The saturation field of the spin-1 XXZ bond-alternating chain

Each cell n ∈ ℤ has spins aₙ and bₙ of length 1 (ħ = 1), and

H = H₀ − h Sᶻ_total, with H₀ = Σₙ [aˣₙbˣₙ + aʸₙbʸₙ + 3 aᶻₙbᶻₙ + 0.75 (bˣₙaˣₙ₊₁ + bʸₙaʸₙ₊₁) + 2.25 bᶻₙaᶻₙ₊₁].

Bracket h_sat, the least h at which the polarized state is a ground state.

Bounds are rounded outwards (lower ones down, upper ones up).

The polarized state has ⟨H₀⟩ = 3 × 1 + 2.25 × 1 = 5.25 per cell. A magnon (one spin lowered by a step) of momentum k costs an eigenvalue of h + T, where the Hermitian matrix T has

T_aa = −5.25, T_bb = −5.25, T_ab = 1 + 0.75 e^(−ik).

With u = cos k, det(h + T) = h² − 10.5h − 1.5u + 26. This is (h − 7)(h − 3.5) at k = 0 and (h − 5)(h − 5.5) at k = π. Over all k, the largest root in h occurs at k = 0. Below it a magnon lowers the energy, so h_sat ≥ h₁ = 7, where det(h + T) = −1.5(u − 1).

For each spin let ν = s − Sᶻ and β = S⁺/√(2s). Then, summing the quadratic form over sites, H = const + β†(h + T)β + V, with

V = Σₙ [3 ν(aₙ)ν(bₙ) + 2.25 ν(bₙ)ν(aₙ₊₁) + (h − 5.25) ν(aₙ)(ν(aₙ) − 1)/2 + (h − 5.25) ν(bₙ)(ν(bₙ) − 1)/2].

At h = 7, with |A|² = A†A, β†(h + T)β = Σₙ [(1/2) |a⁺ₙ + b⁺ₙ|² + (3/8) |b⁺ₙ + a⁺ₙ₊₁|²]. Every part is nonnegative at h₁, so h_sat = h₁ exactly.

For comparison, H is the sum of the translates of

K = aˣ₁bˣ₁ + aʸ₁bʸ₁ + 3 aᶻ₁bᶻ₁ + (3/4) (bˣ₁aˣ₂ + bʸ₁aʸ₂) + (9/4) bᶻ₁aᶻ₂ − h[(1/2) (aᶻ₁ + aᶻ₂) + bᶻ₁],

whose polarized state lies below all its states with 1, 2, 3 and 4 magnons beyond h ≈ 7.254, 6.343, 5.694 and 5.349 respectively (no larger number needs more than the highest of these), so h_sat ≤ 7.254. Adding to K the best terms that cancel between translates gives 7.00001.

With coupling g on bᶻₙaᶻₙ₊₁, and 2, 3 and 4 magnons kept within spans of only 32, 16 and 10 sites, which can understate or hide their binding:

g | h₁ | reached at | from 2 to 4 magnons | best upper bound on a₁…a₃
−2.25 | 2.5 | k = 0 | 3.0685 (N = 4) | 3.0691
0.5625 | 5.3125 | k = 0 | not needed | 5.3126
1.125 | 5.875 | k = 0 | not needed | 5.8751
3.375 | 8.125 | k = 0 | not needed | 8.1251
4.5 | 9.25 | k = 0 | not needed | 9.2501
6.75 | 11.5 | k = 0 | not needed | 11.5001